Envelope bounds from Coulomb and oscillator tangents

(a) A particle in three dimensions has H = −∇² + V with V = ln(r² + 2) (ħ²/2m = 1). E(n, ℓ) is the level with n radial nodes and angular momentum ℓ. Enclose E(0, 0), E(0, 1) and E(1, 5).
(b) As in (a), with V = 2 ln(r² + 2).
(c) As in (a), with V = 8 ln(r² + 2).

Bounds are rounded outwards (lower ones down, upper ones up). Percentage gaps come from the rounded numbers as printed.

(a) Here V′ = 2r/(r² + 2), and
  (r²V′)′ = 2r²(r² + 6)/(r² + 2)² ≥ 0
  (V′/r)′ = −4r/(r² + 2)² ≤ 0
So V is convex in −1/r and concave in r². It lies above each tangent A − Z/r, with levels A − Z²/(2n + 2ℓ + 2)², and below each tangent B + ω²r², with levels B + ω(4n + 2ℓ + 3).

E(0, 0). The best Coulomb contact solves r³V′ = 2, near r = 1.41. At r = 3/2, Z = r²V′ = 27/17 and A = V + rV′ = 18/17 + ln(17/4), so E ≥ 18/17 + ln(17/4) − (27/34)² > 1.87. For the oscillator r³V′ = 9/2 near 1.88. At r = 2, ω² = V′/(2r) = 1/6 and B = V − rV′/2 = ln 6 − 2/3, so E ≤ ln 6 − 2/3 + 3√(1/6) < 2.35.

E(0, 1). The best Coulomb contact solves r³V′ = 8, near r = 2.34. At r = 7/3, Z = r²V′ = 686/201 and A = V + rV′ = 98/67 + ln(67/9), so E ≥ 98/67 + ln(67/9) − (343/402)² > 2.74. For the oscillator r³V′ = 25/2 near 2.80. At r = 3, ω² = V′/(2r) = 1/11 and B = V − rV′/2 = ln 11 − 9/11, so E ≤ ln 11 − 9/11 + 5√(1/11) < 3.09.

E(1, 5). The best Coulomb contact solves r³V′ = 98, near r = 7.14. At r = 7, Z = r²V′ = 686/51 and A = V + rV′ = 98/51 + ln 51, so E ≥ 98/51 + ln 51 − (49/51)² > 4.93. For the oscillator r³V′ = 289/2 near 8.61. At r = 9, ω² = V′/(2r) = 1/83 and B = V − rV′/2 = ln 83 − 81/83, so E ≤ ln 83 − 81/83 + 17√(1/83) < 5.31.

The bounds, and their gap as a share of the state's kinetic energy, are
level | lower | upper | numerical (uncertified) | kinetic energy (uncertified) | gap
E(0, 0) | 1.87 | 2.35 | 2.220 | 0.566 | 85%
E(0, 1) | 2.74 | 3.09 | 2.951 | 0.745 | 47%
E(1, 5) | 4.93 | 5.31 | 5.113 | 0.958 | 40%

(b) Here V′ = 4r/(r² + 2), and
  (r²V′)′ = 4r²(r² + 6)/(r² + 2)² ≥ 0
  (V′/r)′ = −8r/(r² + 2)² ≤ 0
So V is convex in −1/r and concave in r².

E(0, 0). The best Coulomb contact solves r³V′ = 2, near r = 1.13. At r = 6/5, Z = r²V′ = 432/215 and A = V + rV′ = 72/43 + 2 ln(86/25), so E ≥ 72/43 + 2 ln(86/25) − (216/215)² > 3.13. For the oscillator r³V′ = 9/2 near 1.47. At r = 3/2, ω² = V′/(2r) = 8/17 and B = V − rV′/2 = 2 ln(17/4) − 18/17, so E ≤ 2 ln(17/4) − 18/17 + 3√(8/17) < 3.90.

E(0, 1). The best Coulomb contact solves r³V′ = 8, near r = 1.80. At r = 7/4, Z = r²V′ = 343/81 and A = V + rV′ = 196/81 + 2 ln(81/16), so E ≥ 196/81 + 2 ln(81/16) − (343/324)² > 4.54. For the oscillator r³V′ = 25/2 near 2.12. At r = 2, ω² = V′/(2r) = 1/3 and B = V − rV′/2 = 2 ln 6 − 4/3, so E ≤ 2 ln 6 − 4/3 + 5√(1/3) < 5.14.

E(1, 5). The best Coulomb contact solves r³V′ = 98, near r = 5.13. At r = 5, Z = r²V′ = 500/27 and A = V + rV′ = 100/27 + 2 ln 27, so E ≥ 100/27 + 2 ln 27 − (250/189)² > 8.54. For the oscillator r³V′ = 289/2 near 6.17. At r = 6, ω² = V′/(2r) = 1/19 and B = V − rV′/2 = 2 ln 38 − 36/19, so E ≤ 2 ln 38 − 36/19 + 17√(1/19) < 9.29.

The bounds, and their gap as a share of the state's kinetic energy, are
level | lower | upper | numerical (uncertified) | kinetic energy (uncertified) | gap
E(0, 0) | 3.13 | 3.90 | 3.725 | 0.929 | 83%
E(0, 1) | 4.54 | 5.14 | 4.938 | 1.29 | 47%
E(1, 5) | 8.54 | 9.29 | 8.919 | 1.85 | 41%

(c) Here V′ = 16r/(r² + 2), and
  (r²V′)′ = 16r²(r² + 6)/(r² + 2)² ≥ 0
  (V′/r)′ = −32r/(r² + 2)² ≤ 0
So V is convex in −1/r and concave in r².

E(0, 0). The best Coulomb contact solves r³V′ = 2, near r = 0.753. At r = 3/4, Z = r²V′ = 108/41 and A = V + rV′ = 144/41 + 8 ln(41/16), so E ≥ 144/41 + 8 ln(41/16) − (54/41)² > 9.30. For the oscillator r³V′ = 9/2 near 0.951. At r = 1, ω² = V′/(2r) = 8/3 and B = V − rV′/2 = 8 ln 3 − 8/3, so E ≤ 8 ln 3 − 8/3 + 3√(8/3) < 11.03.

E(0, 1). The best Coulomb contact solves r³V′ = 8, near r = 1.13. At r = 7/6, Z = r²V′ = 2744/363 and A = V + rV′ = 784/121 + 8 ln(121/36), so E ≥ 784/121 + 8 ln(121/36) − (686/363)² > 12.60. For the oscillator r³V′ = 25/2 near 1.30. At r = 4/3, ω² = V′/(2r) = 36/17 and B = V − rV′/2 = 8 ln(34/9) − 64/17, so E ≤ 8 ln(34/9) − 64/17 + 5√(36/17) < 14.15.

E(1, 5). The best Coulomb contact solves r³V′ = 98, near r = 2.78. At r = 8/3, Z = r²V′ = 4096/123 and A = V + rV′ = 512/41 + 8 ln(82/9), so E ≥ 512/41 + 8 ln(82/9) − (2048/861)² > 24.50. For the oscillator r³V′ = 289/2 near 3.27. At r = 3, ω² = V′/(2r) = 8/11 and B = V − rV′/2 = 8 ln 11 − 72/11, so E ≤ 8 ln 11 − 72/11 + 17√(8/11) < 27.14.

The bounds, and their gap as a share of the state's kinetic energy, are
level | lower | upper | numerical (uncertified) | kinetic energy (uncertified) | gap
E(0, 0) | 9.30 | 11.03 | 10.776 | 2.30 | 75%
E(0, 1) | 12.60 | 14.15 | 13.813 | 3.44 | 45%
E(1, 5) | 24.50 | 27.14 | 26.042 | 6.38 | 41%